Testing twelve moments of two boson modes

The a are boson annihilation operators. Does any state have these means?
  (a) ⟨a₁a₂²⟩ = −0.2, ⟨a₁²a₂⟩ = 0.1, ⟨a₁³a₂⟩ = −0.4, ⟨a₁†a₁⟩ = 0.3, ⟨a₂†a₁⟩ = 0, ⟨a₂†a₂⟩ = 0.8, ⟨a₁²a₂²⟩ = 0, ⟨a₁†a₁²⟩ = 0.1, ⟨a₁†²a₁²⟩ = 0.1, ⟨a₂†²a₂²⟩ = 0.4, ⟨a₂†²a₁a₂⟩ = 0.2, ⟨a₁†a₂†a₁a₂⟩ = 0
  (b) ⟨a₁a₂²⟩ = 0.2, ⟨a₁²a₂⟩ = 0.1, ⟨a₁³a₂⟩ = 0, ⟨a₁†a₁⟩ = 0.4, ⟨a₂†a₁⟩ = −0.7, ⟨a₂†a₂⟩ = 0.65, ⟨a₁²a₂²⟩ = 0.4, ⟨a₁†a₁²⟩ = −0.2, ⟨a₁†²a₁²⟩ = 0.1, ⟨a₂†²a₂²⟩ = 0, ⟨a₂†²a₁a₂⟩ = 0.3, ⟨a₁†a₂†a₁a₂⟩ = 0.25
  (c) ⟨a₁a₂²⟩ = −0.5, ⟨a₁²a₂⟩ = −0.5, ⟨a₁³a₂⟩ = −0.1, ⟨a₁†a₁⟩ = 0.2, ⟨a₂†a₁⟩ = 0, ⟨a₂†a₂⟩ = 0.5, ⟨a₁²a₂²⟩ = −0.1, ⟨a₁†a₁²⟩ = 0.1, ⟨a₁†²a₁²⟩ = 0.3, ⟨a₂†²a₂²⟩ = 0, ⟨a₂†²a₁a₂⟩ = −0.3, ⟨a₁†a₂†a₁a₂⟩ = 0
  (d) ⟨a₁a₂²⟩ = −0.3, ⟨a₁²a₂⟩ = 0, ⟨a₁³a₂⟩ = −0.1, ⟨a₁†a₁⟩ = 0.2, ⟨a₂†a₁⟩ = 0.1, ⟨a₂†a₂⟩ = 0.4, ⟨a₁²a₂²⟩ = −0.1, ⟨a₁†a₁²⟩ = −0.2, ⟨a₁†²a₁²⟩ = 0.2, ⟨a₂†²a₂²⟩ = 0.2, ⟨a₂†²a₁a₂⟩ = 0, ⟨a₁†a₂†a₁a₂⟩ = 0.2

(a) For A = x₁·a₁ + x₂·a₁†a₂† + x₃·a₁² + x₄·a₂†² with real x, every state has ⟨A†A⟩ = xᵀMx ≥ 0. Here Mᵢⱼ is the real part of ⟨Oᵢ†Oⱼ⟩, for the operators O in A. The given means are real, so the adjoint of each operator has the same mean:
  M₁₁ = ⟨a₁†a₁⟩; M₁₂ = ⟨a₁²a₂⟩; M₁₃ = ⟨a₁†a₁²⟩; M₁₄ = ⟨a₁a₂²⟩
  M₂₂ = 1 + ⟨a₁†a₁⟩ + ⟨a₂†a₂⟩ + ⟨a₁†a₂†a₁a₂⟩; M₂₃ = ⟨a₁³a₂⟩; M₂₄ = 2⟨a₂†a₁⟩ + ⟨a₂†²a₁a₂⟩
  M₃₃ = ⟨a₁†²a₁²⟩; M₃₄ = ⟨a₁²a₂²⟩
  M₄₄ = 2 + 4⟨a₂†a₂⟩ + ⟨a₂†²a₂²⟩
With the given numbers, M = [[0.3, 0.1, 0.1, −0.2], [0.1, 2.1, −0.4, 0.2], [0.1, −0.4, 0.1, 0], [−0.2, 0.2, 0, 5.6]]. No principal 2 × 2 minor is negative. Completing squares,
  10xᵀMx = (x₁ − 4x₂ + x₃)² + (1/2)(2x₁ + 5x₂ − 2x₄)² + (1/54)(7x₂ + 54x₄)² − (227/27)x₂².

The squared forms are independent, so a negative coefficient makes xᵀMx negative for some x, and no state has these means. For example, A = a₁ − 4a₁² − a₁†a₂† demands 1 + 2⟨a₁†a₁⟩ + ⟨a₂†a₂⟩ − 2⟨a₁²a₂⟩ − 8⟨a₁†a₁²⟩ + 8⟨a₁³a₂⟩ + ⟨a₁†a₂†a₁a₂⟩ + 16⟨a₁†²a₁²⟩ ≥ 0, but 1 + 2·0.3 + 0.8 − 2·0.1 − 8·0.1 + 8·(−0.4) + 16·0.1 = −0.2.

(b) With the given numbers, M = [[0.4, 0.1, −0.2, 0.2], [0.1, 2.3, 0, −1.1], [−0.2, 0, 0.1, 0.4], [0.2, −1.1, 0.4, 4.6]]. Completing squares,
  10xᵀMx = (−2x₁ + x₃ + 4x₄)² + (1/23)(x₁ + 23x₂ − 11x₄)² + (1/13087)(241x₁ + 569x₄)² − (2550/569)x₁².

No state has these means: A = 3a₁ + 5a₁² − a₂†² demands 2 + 9⟨a₁†a₁⟩ + 4⟨a₂†a₂⟩ − 6⟨a₁a₂²⟩ + 30⟨a₁†a₁²⟩ − 10⟨a₁²a₂²⟩ + 25⟨a₁†²a₁²⟩ + ⟨a₂†²a₂²⟩ ≥ 0, but 2 + 9·0.4 + 4·0.65 − 6·0.2 + 30·(−0.2) − 10·0.4 + 25·0.1 = −0.5.

(c) With the given numbers, M = [[0.2, −0.5, 0.1, −0.5], [−0.5, 1.7, −0.1, −0.3], [0.1, −0.1, 0.3, −0.1], [−0.5, −0.3, −0.1, 4]]. Completing squares,
  10xᵀMx = (1/2)(2x₁ − 5x₂ + x₃ − 5x₄)² + (1/10)(3x₂ + 5x₃ + 3x₄)² + (2/45)(9x₂ − 41x₄)² − (433/9)x₄².

No state has these means: A = 5a₁ − a₁² + 2a₁†a₂† + a₂†² demands 6 + 8⟨a₂†a₁⟩ + 29⟨a₁†a₁⟩ + 8⟨a₂†a₂⟩ + 10⟨a₁a₂²⟩ + 20⟨a₁²a₂⟩ − 10⟨a₁†a₁²⟩ + 4⟨a₂†²a₁a₂⟩ − 2⟨a₁²a₂²⟩ − 4⟨a₁³a₂⟩ + 4⟨a₁†a₂†a₁a₂⟩ + ⟨a₁†²a₁²⟩ + ⟨a₂†²a₂²⟩ ≥ 0, but 6 + 29·0.2 + 8·0.5 + 10·(−0.5) + 20·(−0.5) − 10·0.1 + 4·(−0.3) − 2·(−0.1) − 4·(−0.1) + 0.3 = −0.5.

(d) With the given numbers, M = [[0.2, 0, −0.2, −0.3], [0, 1.8, −0.1, 0.2], [−0.2, −0.1, 0.2, −0.1], [−0.3, 0.2, −0.1, 3.8]]. Completing squares,
  10xᵀMx = (1/2)(2x₁ − 2x₃ − 3x₄)² + (1/18)(18x₂ − x₃ + 2x₄)² + (1/10782)(−70x₃ + 599x₄)² − (611/1198)x₃².

No state has these means: A = 5a₁ + 5a₁² + a₂†² demands 2 + 25⟨a₁†a₁⟩ + 4⟨a₂†a₂⟩ + 10⟨a₁a₂²⟩ + 50⟨a₁†a₁²⟩ + 10⟨a₁²a₂²⟩ + 25⟨a₁†²a₁²⟩ + ⟨a₂†²a₂²⟩ ≥ 0, but 2 + 25·0.2 + 4·0.4 + 10·(−0.3) + 50·(−0.2) + 10·(−0.1) + 25·0.2 + 0.2 = −0.2.